A spin-4 Bose gas with collision energies 7, 0, 9, 5, 1: bounds for all particle numbers

N bosons of spin f = 4 share one spatial mode, so each has 9 states. With n_F the number of pairs of total spin F = 0, 2, 4, 6, 8,
H = 7 n₀ + 9 n₄ + 5 n₆ + n₈.
Bound the ground-state energy E_N for every N, and the energy per pair e = lim 2E_N/N².

After allowing for any numerical error, bounds are rounded outwards (lower ones down, upper ones up). Gaps and percentages come from the printed numbers.

The energy per pair is linear in the fractions x_F of pairs with each F, and any condensate bounds it from above. In one Zeeman state the x_F are squared Clebsch–Gordan coefficients, and the energies are about 1 for |4⟩, 2.867 for |3⟩, 4.536 for |2⟩, 3.071 for |1⟩ and 3.625 for |0⟩. The lowest has x = (0, 0, 0, 0, 1). Among all superpositions of two Zeeman states, the following have the two lowest interior minima. The state √p |3⟩ + √(1 − p) |2⟩ has (43/15) p² + (3243/715) (1 − p)² + (18/5) p(1 − p), which is at most 2.568 at p = 0.719. The state √p |2⟩ + √(1 − p) |0⟩ has (3243/715) p² + (2969/819) (1 − p)² + (3158/1001) p(1 − p), which is at most 2.788 at p = 0.409. A search over all 9 amplitudes finds nothing below the best of these, so e ≤ 1.000, with x ≈ (0, 0, 0, 0, 1.000).

For k = 1, …, 8, the rank-k multipole's square, N + 2 Σ R_k(F) n_F with the 6j symbol R_k(F) = 9{4 4 F; 4 4 k}, isn't negative. So G_k = Σ R_k(F) x_F ≥ −1/(N − 1), which tends to 0. Minimizing over the x_F under such conditions bounds e from below. Start from e ≥ 0 at x₂ = 1, and each time impose the violated one that gains most. Bounds come from the unrounded minima.
1. G₆ = (2860 x₀ − 1469 x₂ + 1030 x₄ + 601 x₆ + 16 x₈)/2860 is −0.514 there. Imposing G₆ ≥ 0 gives e ≥ 0.989, at x₂ ≈ 0.011 and x₈ ≈ 0.989. In its place, G₄ (which was −0.15) would give 0.604, G₁ (which was −0.85) would give 0.515 and G₃ (which was −0.22) would give 0.460.
All 8 now hold. As Σ x_F = 1,
7 x₀ + 9 x₄ + 5 x₆ + x₈ = 1469/1485 + (52/27) G₆ + (674/165) x₀ + (3622/495) x₄ + (119/33) x₆,
so for every N, (1469/1485) N(N − 1) − (52/27) N ≤ 2E_N ≤ N(N − 1).

Unrounded, the best condensate has G₁ ≈ 0.80, G₂ ≈ 0.51, G₃ ≈ 0.25, G₄ ≈ 0.098, G₅ ≈ 0.028, G₆ ≈ 0.0056, G₇ ≈ 0.00070, G₈ ≈ 4.1×10⁻⁵. Its excess of 0.011 over 0.989 comes from the certificate's terms (multiplier times value in the unrounded state), led by (52/27)·0.00559 for G₆ (98%). The other 2% is rounding.

Any q of the bosons have at least the q-particle ground energy, so that energy per pair also bounds e. It can be taken for the plain H, or after subtracting the best multiples of the G_k.
q | levels | e ≥, plain | e ≥, with G_k | gap | time
2 | 5 | 0.000 | 0.989 | 0.40% | <1 ms
3 | 13 | 0.999 | 0.999 | 0.036% | 30 ms
4 | 33 | 0.999 | 0.999 | 0.036% | 40 ms
6 | 151 | 0.999 | 0.999 | 0.036% | 60 ms
8 | 526 | 0.999 | 0.999 | 0.036% | 0.3 s
Gaps are shares of 34/9 − 1.000, the gain over the mean pair energy. So 0.999 ≤ e ≤ 1.000, with the lower bound from the row q = 3, whose own certificate isn't printed.

At finite N, the bounds on E_N are:
N | ≥ (same certificate) | ≥ (linear program at this N) | ≤ (diagonalization) | ≤ (condensate)
6 | 9.0 | 9.0 | 15.0 | 15.0
8 | 19.9 | 19.9 | 28.0 | 28.0
9 | 26.9 | 26.9 | 36.0 | 36.0
12 | 53.7 | 53.7 | 66.0 | 66.0
16 | 103.2 | 103.2 | 120.0 | 120.0